A lower bound worked in full for acrylonitrile (H₂CCHCN) with C1–C2 at 1.9 Å, (4e, 4o)

The model geometry is planar Cs, with these bond lengths in Å: C1–C2 1.33; C2–C3 1.41; C3–N 1.15; C1–H1 1.08; C1–H2 1.08; C2–H3 1.09. Angles: C2–C3–N 180°, C3–C2–C1 123°, H3–C2–C1 122°, H1–C1–C2 122°, H2–C1–C2 122°. Dihedral: C3–C2–C1–H1 0°. From there C1–C2 is set to 1.9 Å, the pieces moving rigidly. H is the Coulomb Hamiltonian of 4 electrons in the 4 natural orbitals of a ¹A′ CASSCF/cc-pVDZ solution, with 12 inner orbitals (11 a′, 1 a″) kept full.

Orbitals (Cs labels; main atomic weights):
1 (a′): σ(C1–C2); C2 2p 38%, C1 2p 37%
2 (a″): π(C1–C2); C2 2p 48%, C1 2p 46%
3 (a″): π*(C1–C2); C1 2p 53%, C2 2p 43%
4 (a′): σ*(C1–C2); C1 2p 34%, C2 2p 29%, C2 2s 17%

With E_pq = Σ_σ a†_pσ a_qσ, and leaving out the constant energy of the nuclei and inner orbitals, H = Σ h_pq E_pq + ½ Σ (pq|rs)(E_pq E_rs − δ_qr E_ps). The integrals below, rounded to whole millihartrees (mEh), define this finite model, whose lower bounds say nothing about the continuum. Those not related to them by permutation symmetry are zero.
h₁₁ = −1930, h₂₂ = −1493, h₃₃ = −1411, h₄₄ = −1494, h₁₄ = 12, h₂₃ = −2
(11|11) = 562, (22|22) = 382, (33|33) = 418, (44|44) = 574, (11|22) = 411, (11|33) = 415, (11|44) = 551, (22|33) = 395, (22|44) = 423, (33|44) = 439
(12|12) = 36, (13|13) = 18, (14|14) = 162, (23|23) = 152, (24|24) = 27, (34|34) = 35
(11|14) = −5, (11|23) = −3, (12|24) = −1, (12|34) = −33, (13|24) = −22, (13|34) = 2, (14|22) = −5, (14|23) = −123, (14|33) = 8, (14|44) = 3, (23|33) = −16, (23|44) = −10, (24|34) = −1

Enclose its lowest singlet energy E by a trial state and a certificate short enough to check.

Energy bounds are rounded outwards (lower ones down, upper ones up), and floors on eigenvalues and the certificate's constant are rounded down. Gaps come from the printed energies.

The determinant Φ with occupations |2200⟩ has E₀ = 2h₁₁ + 2h₂₂ + (11|11) + (22|22) + 4(11|22) − 2(12|12) = −4330. These orthogonal functions have its spin:
E₃₂²Φ/2, with coupling to Φ (23|23) = 152, lies −2h₂₂ + 2h₃₃ − (22|22) + (33|33) − 4(11|22) + 4(11|33) + 2(12|12) − 2(13|13) = 252 above it
E₄₁²Φ/2, with coupling to Φ (14|14) = 162, lies −2h₁₁ + 2h₄₄ − (11|11) + (44|44) − 4(11|22) + 4(22|44) + 2(12|12) − 2(24|24) = 950 above it
E₃₂E₄₁Φ, with squared norm 4 and coupling to Φ −2(13|24) + 4(14|23) = −448
E₃₁²E₄₂²Φ/4, with coupling to Φ 0
On Φ and these, H − E₀ has the lower triangle [0; 152, 252; 162, 0, 950; −448, −426, −426, 3568; 0, 162, 152, −448, 1198]. The coefficients 1, −0.38, −0.14, 0.07, 0.09 give E ≤ −4330 − 130.9474/1.1917 ≤ −4439.88. Full CI, which is numerically exact, gives E ≤ −4448.740, so the correlation energy E₀ − E is 118.740 mEh.

On 4 electrons, H is a sum over pairs of K = (h + h′)/3 + v, where h and h′ act on the pair's two electrons and v is their repulsion. A singlet has on average 3 singlet and 3 triplet pairs. Each costs at least K's lowest eigenvalue for its spin (the D condition). The normalized pair 11 has 2×(−1930)/3 + 562 = −724.7, and 12 has (−1930 − 1493)/3 + 411 ± 36. Here are K's blocks, as rounded lower triangles, each with a floor on its eigenvalues that was proved by exact elimination.
Singlet 11, 14, 22, 23, 33, 44: [−724.7; −1.4, −428.3; 36.0, −1.4, −613.3; 0, −55.0, −0.9, −421.0; 18.0, 2.8, 152.0, −23.6, −522.7; 162.0, 9.9, 27.0, −1.4, 35.0, −422.0] ≥ −799.5
Singlet 12, 13, 24, 34: [−694.0; −3.7, −680.7; −2.0, −156.0, −545.7; −145.0, 14.0, −11.7, −494.3] ≥ −783.5
Triplet 12, 13, 24, 34: [−766.0; −3.7, −716.7; 0, 90.0, −599.7; 101.0, −10.0, −9.7, −564.3] ≥ −808.0
Triplet 14, 23: [−752.3; −11.0, −725.0] ≥ −756.3
So E ≥ −3×799.5 − 3×808.0 = −4822.5, a gap of 315% of the correlation energy.

Holes give the Q condition. The full shell has the Fock elements F₁₁ = −1930 + 562 + 2×411 − 36 + 2×415 − 18 + 2×551 − 162 = 1170, F₂₂ = −1493 + 382 + 2×411 − 36 + 2×395 − 152 + 2×423 − 27 = 1132, F₃₃ = −1411 + 418 + 2×415 − 18 + 2×395 − 152 + 2×439 − 35 = 1300, F₄₄ = −1494 + 574 + 2×551 − 162 + 2×423 − 27 + 2×439 − 35 = 1682, F₁₄ = 15 and F₂₃ = −43, and the energy tr(h + F) = −1044. Its 4 holes have −F for h and the same repulsion, and form 3 singlet and 3 triplet pairs.
Singlet 11, 14, 22, 23, 33, 44: [−218.0; −14.1, −237.7; 36.0, −1.4, −372.7; 0, −55.0, 20.3, −263.7; 18.0, 2.8, 152.0, −2.4, −448.7; 162.0, −2.8, 27.0, −1.4, 35.0, −547.3] ≥ −618.8
Singlet 12, 13, 24, 34: [−320.3; 11.3, −390.3; −11.0, −156.0, −488.0; −145.0, 5.0, 3.3, −520.0] ≥ −604.7
Triplet 12, 13, 24, 34: [−392.3; 11.3, −426.3; 9.0, 90.0, −542.0; 101.0, −1.0, 5.3, −590.0] ≥ −632.9
Triplet 14, 23: [−561.7; −11.0, −567.7] ≥ −576.2
So E ≥ −1044 − 3×618.8 − 3×632.9 = −4799.1, a gap of 295%.

Subtracting squares first does better. Let γ_pq = ⟨E_pq⟩ and Γ_pq,rs = Σ_στ ⟨a†_pσ a†_qτ a_sτ a_rσ⟩ = Γ_qp,sr = Γ_rs,pq in a real state, so that ⟨H⟩ = Σ h_pq γ_pq + ½ Σ (pr|qs) Γ_pq,rs. ‖B‖² is ⟨B†B⟩ summed over any spin components, P†_pq = a†_p↑a†_q↓ + a†_q↑a†_p↓ (one term if p = q), and σ_pq = a†_p σ a_q with Pauli's matrices.
s₁ = ‖E₁₄ − 0.6E₂₃ − 0.4E₃₂ + 0.24E₄₁‖² = 0.0576γ₁₁ + 0.16γ₂₂ + 0.36γ₃₃ + γ₄₄ + 1.0576Γ₁₄,₄₁ + 0.52Γ₂₃,₃₂ + 0.48Γ₁₁,₄₄ − 1.088Γ₁₂,₄₃ − 1.392Γ₁₃,₄₂ + 0.48Γ₂₂,₃₃
s₂ = ‖E₁₂ − 0.57E₄₃‖² = γ₂₂ + 0.3249γ₃₃ + Γ₁₂,₂₁ + 0.3249Γ₃₄,₄₃ − 1.14Γ₁₃,₂₄
s₃ = ‖σ₁₄ − 0.27σ₂₃ − 0.19σ₄₁ + 0.18σ₃₂‖² = 0.1083γ₁₁ + 0.0972γ₂₂ + 0.2187γ₃₃ + 3γ₄₄ − 2.0722Γ₁₄,₁₄ − 1.0361Γ₁₄,₄₁ − 0.2106Γ₂₃,₂₃ − 0.1053Γ₂₃,₃₂ + 1.14Γ₁₁,₄₄ − 0.9252Γ₁₂,₃₄ − 0.4626Γ₁₂,₄₃ + 1.2168Γ₁₃,₂₄ + 0.6084Γ₁₃,₄₂ + 0.2916Γ₂₂,₃₃
s₄ = ‖P†₁₁ + 0.79P†₂₂ + 0.28P†₃₃ + 0.26P†₄₄‖² = 1.7701 − γ₁₁ − 0.6241γ₂₂ − 0.0784γ₃₃ − 0.0676γ₄₄ + 0.5Γ₁₁,₁₁ + 0.31205Γ₂₂,₂₂ + 0.0392Γ₃₃,₃₃ + 0.0338Γ₄₄,₄₄ + 0.79Γ₁₁,₂₂ + 0.28Γ₁₁,₃₃ + 0.26Γ₁₁,₄₄ + 0.2212Γ₂₂,₃₃ + 0.2054Γ₂₂,₄₄ + 0.0728Γ₃₃,₄₄
s₅ = ‖σ₁₁ + 0.82σ₂₂‖² = 3γ₁₁ + 2.0172γ₂₂ − 3Γ₁₁,₁₁ − 1.64Γ₁₂,₁₂ − 3.28Γ₁₂,₂₁ − 2.0172Γ₂₂,₂₂
s₆ = ‖E₃₃ − 0.97E₁₁ + 0.96E₂₂ − 0.74E₄₄‖² = 0.9409γ₁₁ + 0.9216γ₂₂ + γ₃₃ + 0.5476γ₄₄ + 0.9409Γ₁₁,₁₁ − 1.8624Γ₁₂,₁₂ − 1.94Γ₁₃,₁₃ + 1.4356Γ₁₄,₁₄ + 0.9216Γ₂₂,₂₂ + 1.92Γ₂₃,₂₃ − 1.4208Γ₂₄,₂₄ + Γ₃₃,₃₃ − 1.48Γ₃₄,₃₄ + 0.5476Γ₄₄,₄₄
s₇ = ‖P†₂₂ + 0.63P†₂₃ + 0.39P†₃₃‖² = 1.9459 − 1.3969γ₂₂ − 0.549γ₃₃ − 1.7514γ₂₃ + 0.5Γ₂₂,₂₂ + 0.3969Γ₂₃,₂₃ + 0.3969Γ₂₃,₃₂ + 0.07605Γ₃₃,₃₃ + 1.26Γ₂₂,₂₃ + 0.39Γ₂₂,₃₃ + 0.4914Γ₂₃,₃₃
s₈ = ‖P†₂₂ − 0.89P†₁₁ + 0.39P†₃₃ − 0.04P†₄₄‖² = 1.9458 − 0.7921γ₁₁ − γ₂₂ − 0.1521γ₃₃ − 0.0016γ₄₄ + 0.39605Γ₁₁,₁₁ + 0.5Γ₂₂,₂₂ + 0.07605Γ₃₃,₃₃ + 0.0008Γ₄₄,₄₄ − 0.89Γ₁₁,₂₂ − 0.3471Γ₁₁,₃₃ + 0.0356Γ₁₁,₄₄ + 0.39Γ₂₂,₃₃ − 0.04Γ₂₂,₄₄ − 0.0156Γ₃₃,₄₄

In ⟨H⟩ − 191s₁ − 93.5s₂ − 43.5s₃ − 50s₄ − 22.9s₅ − 17s₆ − 8.8s₇ − 8s₈, these coefficients change:
constant: −1.7701×50 − 1.9459×8.8 − 1.9458×8 ≥ −121.2
γ₁₁: −1930 − 0.0576×191 − 0.1083×43.5 + 50 − 3×22.9 − 0.9409×17 + 0.7921×8 ≈ −1974.07
γ₂₂: −1493 − 0.16×191 − 93.5 − 0.0972×43.5 + 0.6241×50 − 2.0172×22.9 − 0.9216×17 + 1.3969×8.8 + 8 ≈ −1631.65
γ₃₃: −1411 − 0.36×191 − 0.3249×93.5 − 0.2187×43.5 + 0.0784×50 − 17 + 0.549×8.8 + 0.1521×8 ≈ −1526.68
γ₄₄: −1494 − 191 − 3×43.5 + 0.0676×50 − 0.5476×17 + 0.0016×8 ≈ −1821.42
γ₂₃: −4 + 1.7514×8.8 ≈ 11.41
Γ₁₁,₁₁: 281 − 0.5×50 + 3×22.9 − 0.9409×17 − 0.39605×8 ≈ 305.54
Γ₁₂,₁₂: 411 + 1.64×22.9 + 1.8624×17 ≈ 480.22
Γ₁₂,₂₁: 36 − 93.5 + 3.28×22.9 ≈ 17.61
Γ₁₃,₁₃: 415 + 1.94×17 = 447.98
Γ₁₄,₁₄: 551 + 2.0722×43.5 − 1.4356×17 ≈ 616.74
Γ₁₄,₄₁: 162 − 1.0576×191 + 1.0361×43.5 ≈ 5.07
Γ₂₂,₂₂: 191 − 0.31205×50 + 2.0172×22.9 − 0.9216×17 − 0.5×8.8 − 0.5×8 ≈ 197.52
Γ₂₃,₂₃: 395 + 0.2106×43.5 − 1.92×17 − 0.3969×8.8 ≈ 368.03
Γ₂₃,₃₂: 152 − 0.52×191 + 0.1053×43.5 − 0.3969×8.8 ≈ 53.77
Γ₂₄,₂₄: 423 + 1.4208×17 ≈ 447.15
Γ₃₃,₃₃: 209 − 0.0392×50 − 17 − 0.07605×8.8 − 0.07605×8 ≈ 188.76
Γ₃₄,₃₄: 439 + 1.48×17 = 464.16
Γ₃₄,₄₃: 35 − 0.3249×93.5 ≈ 4.62
Γ₄₄,₄₄: 287 − 0.0338×50 − 0.5476×17 − 0.0008×8 ≈ 275.99
Γ₁₁,₂₂: 36 − 0.79×50 + 0.89×8 = 3.62
Γ₁₁,₃₃: 18 − 0.28×50 + 0.3471×8 ≈ 6.78
Γ₁₁,₄₄: 162 − 0.48×191 − 1.14×43.5 − 0.26×50 − 0.0356×8 ≈ 7.45
Γ₁₂,₃₄: −44 + 0.9252×43.5 ≈ −3.75
Γ₁₂,₄₃: −246 + 1.088×191 + 0.4626×43.5 ≈ −18.07
Γ₁₃,₂₄: −66 + 1.14×93.5 − 1.2168×43.5 ≈ −12.34
Γ₁₃,₄₂: −246 + 1.392×191 − 0.6084×43.5 ≈ −6.59
Γ₂₂,₂₃: −1.26×8.8 ≈ −11.09
Γ₂₂,₃₃: 152 − 0.48×191 − 0.2916×43.5 − 0.2212×50 − 0.39×8.8 − 0.39×8 ≈ 30.02
Γ₂₂,₄₄: 27 − 0.2054×50 + 0.04×8 = 17.05
Γ₂₃,₃₃: −32 − 0.4914×8.8 ≈ −36.32
Γ₃₃,₄₄: 35 − 0.0728×50 + 0.0156×8 ≈ 31.48
Sharing each, unrounded, among its equal moments gives new integrals, and a new K.
Singlet 11, 14, 22, 23, 33, 44: [−704.97; −1.41, −643.36; 3.62, −1.41, −692.72; 0, −55.00, −5.15, −630.98; 6.78, 2.83, 30.02, −23.00, −640.26; 7.45, 9.90, 17.05, −1.41, 31.48, −662.29] ≥ −706.90
Singlet 12, 13, 24, 34: [−704.08; −1.10, −700.94; −2.00, −9.47, −676.87; −10.91, 14.00, −9.10, −647.25] ≥ −706.90
Triplet 12, 13, 24, 34: [−739.30; −1.10, −736.94; 0, −2.87, −730.87; 7.16, −10.00, −7.10, −656.50] ≥ −739.97
Triplet 14, 23: [−653.50; −11.00, −738.52] ≥ −739.93
So E ≥ −121.2 − 3×706.90 − 3×739.97 = −4461.81, a gap of 11%, and with the short trial state −4461.81 ≤ E ≤ −4439.88.

What each square buys, with the weights optimized afresh each time:
square | E ≥ with those up to it | E ≥ with all but it
s₁ | −4627.4 | −4739
s₂ | −4568.7 | −4597.3
s₃ | −4554.8 | −4518.1
s₄ | −4540.8 | −4513.1
s₅ | −4520.9 | −4540.2
s₆ | −4471.4 | −4507.5
s₇ | −4463.1 | −4469.8
s₈ | −4461.3 | −4463.1

A semidefinite program over all squares of aa, a†a† and a†a (DQG) certifies −4454.02 (a gap of 4.4%, in 0.04 s). Adding T1 and T2′, the sums of two squares of cubic operators whose three-electron terms cancel, gives −4449.195 (a gap of 0.38%, in 0.09 s).